Free energy of the face-cubic ferromagnet on the honeycomb lattice

The infinite honeycomb lattice has sites A and B in each cell (x,y). The bonds are A–B, A–B(−1,0), A–B(0,−1) and their translates, where a bare letter means cell 0. Each site has a unit vector along one of the axes X, Y, Z or their opposites x, y, z, and cᵢⱼ is the scalar product of two of them. The Boltzmann weight has a factor 2^cᵢⱼ for each bond. Z sums these weights on a box of N sites with free boundaries. Bound p = lim (ln Z)/N, which is −βf per site.

Bounds are rounded outwards (lower ones down, upper ones up). Gaps and percentages come from the printed numbers.

The best product state found is uniform. Its mean log weight is zero, so its entropy gives p ≥ 1.7917 (Gibbs–Bogoliubov).

Order the sites by y, then x, then letter, and write the weight as a product of one factor W per site, which depends on that site and on a few earlier ones, its shield. Summing over the last site turns its W into a number R(shield), and so on backwards, so each site multiplies Z by between min R and max R. Moving a positive factor from some sites in one W to their translates in another leaves p unchanged, and can make R more even. Each site is numbered 0, and its shield 1, 2, … is the first k of its list, but always includes those before the semicolon, with which it interacts.
A: B(−1,0), B(0,−1); B(1,−1), B(2,−1), B(3,−1), B(−2,0)
B: A; B(1,−1), B(−1,0), B(2,−1), B(3,−1), B(−2,0)
Shield states are listed up to rotations and reflections of all the spins together.

With nothing moved, only the sites that interact with site 0 matter.
A: W = 2^(c₀₁ + c₀₂), so R(XX) = 4 + 4 + 1/4 = 33/4, R(XY) = 2×2 + 2 + 2×1/2 = 7, R(Xx) = 6.
B: W = 2^c₀₁, and R = 2 + 4 + 1/2 = 13/2 always.
Hence 6 × 13/2 ≤ e^(2p) ≤ 33/4 × 13/2, and 1.831 ≤ p ≤ 1.992.

At k = 2, move factors from 1,2 of A to 0,2 of B.
A: W = 2^(c₀₁ + c₀₂) · (6/7)^c₁₂, so R(XX) = 24/7 + 4×6/7 + 3/14 = 99/14, R(XY) = R(Xx) = 2×2 + 2 + 2×1/2 = 7.
B: W = 2^c₀₁ · (7/6)^c₀₂, so R(XX) = 7/3 + 4 + 3/7 = 142/21, R(XY) = 2 + 7/6 + 2 + 1/2 + 6/7 = 137/21, R(Xx) = 12/7 + 4 + 7/12 = 529/84.
Hence 7 × 529/84 ≤ e^(2p) ≤ 99/14 × 142/21, and 1.893 ≤ p ≤ 1.934.

At k = 3, move factors from 1,2 of A to 0,2 of B and 1,2 of B to 0,3 of A.
A: W = 2^(c₀₁ + c₀₂) · (40/47)^c₁₂ · (55/53)^c₀₃, so R(XXX) = 3.533 + 4×0.851 + 0.205 = 7.142, R(XXY) = 7.022, R(XXx) = 3.2805 + 4×0.8511 + 0.2208 ≈ 6.906, R(XYX) = R(XYY) = 7.057, R(XYZ) = 7.001, R(XYx) = R(XYy) = 6.946, R(XxX) = R(XxY) = R(Xxx) = 7.052.
B: W = 2^c₀₁ · (47/40)^c₀₂ · (53/55)^c₁₂, so R(XXX) = R(XXY) = R(XXx) = 2.2645 + 4×0.9636 + 0.4101 = 6.529, R(XxX) = R(XxY) = R(Xxx) = 1.7664 + 4×1.0377 + 0.6097 ≈ 6.527, and otherwise R = 6.526.
Hence, rounding outwards, 6.905 × 6.526 ≤ e^(2p) ≤ 7.143 × 6.530, and 1.904 ≤ p ≤ 1.922.

At k = 4, move factors from 1,2 of A to 0,2 of B; 1,3 of A to 0,4 of B; 2,3 of A to 3,0 of B and 1,2 of B to 0,3 of A.
A: W = 2^(c₀₁ + c₀₂) · (23/27)^c₁₂ · (121/122)^c₁₃ · (122/123)^c₂₃ · (55/53)^c₀₃. The 48 sums run from R(XYXX) = 2.05846 + 1.98361 + 2×0.99180 + 0.47787 + 0.49590 ≈ 6.9994 to R(XxxX) = 1.1313 + 4×1.1740 + 1.2183 = 7.0456.
B: W = 2^c₀₁ · (27/23)^c₀₂ · (122/121)^c₀₄ · (123/122)^c₀₃ · (53/55)^c₁₂. The 48 sums run from R(XXxx) = 2.22566 + 4×0.96364 + 0.41722 ≈ 6.4974 to R(XXXX) = 2.29985 + 4×0.96364 + 0.40376 ≈ 6.5582.
Hence, rounding outwards, 6.9994 × 6.4974 ≤ e^(2p) ≤ 7.0456 × 6.5582, and 1.9086 ≤ p ≤ 1.9166.

Next, arbitrary moved factors are optimized for each side separately, the lower one by a local search. The upper bound is then the Markov entropy decomposition, which replaces the entropy per site by that of a site given its shield. Gaps are relative to Δ = p − 1.7918, the gain over uniformly random states, which is 0.120 at the midpoint of the best bounds.
k | shield states | p ≥ | p ≤ | gap/Δ | time
1 | 4 | 1.831 | 1.992 | 134% | 0.06 s
2 | 6 | 1.893 | 1.931 | 32% | 0.09 s
3 | 22 | 1.9077 | 1.9164 | 7.3% | 0.1 s
4 | 96 | 1.91181 | 1.91230 | 0.41% | 0.1 s
5 | 472 | 1.91184 | 1.91229 | 0.38% | 0.2 s
6 | 2,496 | 1.912038 | 1.912067 | 0.024% | 6 s

Adding B(2,−1) for A and B(2,−1) for B at k = 4 divides the gap by 18, while adding B(3,−1) for A and B(3,−1) for B at k = 5 removes 8.2% of it. The Bethe approximation, 1.91182, lies 0.18% of Δ below the best lower bound. At k = 5, the upper bound is 1.992 with nothing moved, no better with one-site factors, 1.91239 with pairs and 1.91229 with triples, as with all factors.

The local distribution that attains the k = 6 upper bound has, uncertified, ⟨cᵢⱼ⟩ = 0.232, against 0 in the product state. With the weight 2^(cᵢⱼ) changed to w^(cᵢⱼ), w = 200/101 gives p ≤ 1.908627 and w = 101/50 gives p ≤ 1.915558. As p is convex in ln w, with slope (3/2)⟨cᵢⱼ⟩, chords to p ≥ 1.912038 prove 0.2285 ≤ ⟨cᵢⱼ⟩ ≤ 0.2359, averaged over bonds. For the entropy s = p − (3/2)⟨cᵢⱼ⟩ ln(2) that means 1.6667 ≤ s ≤ 1.6745, out of ln 6 = 1.792.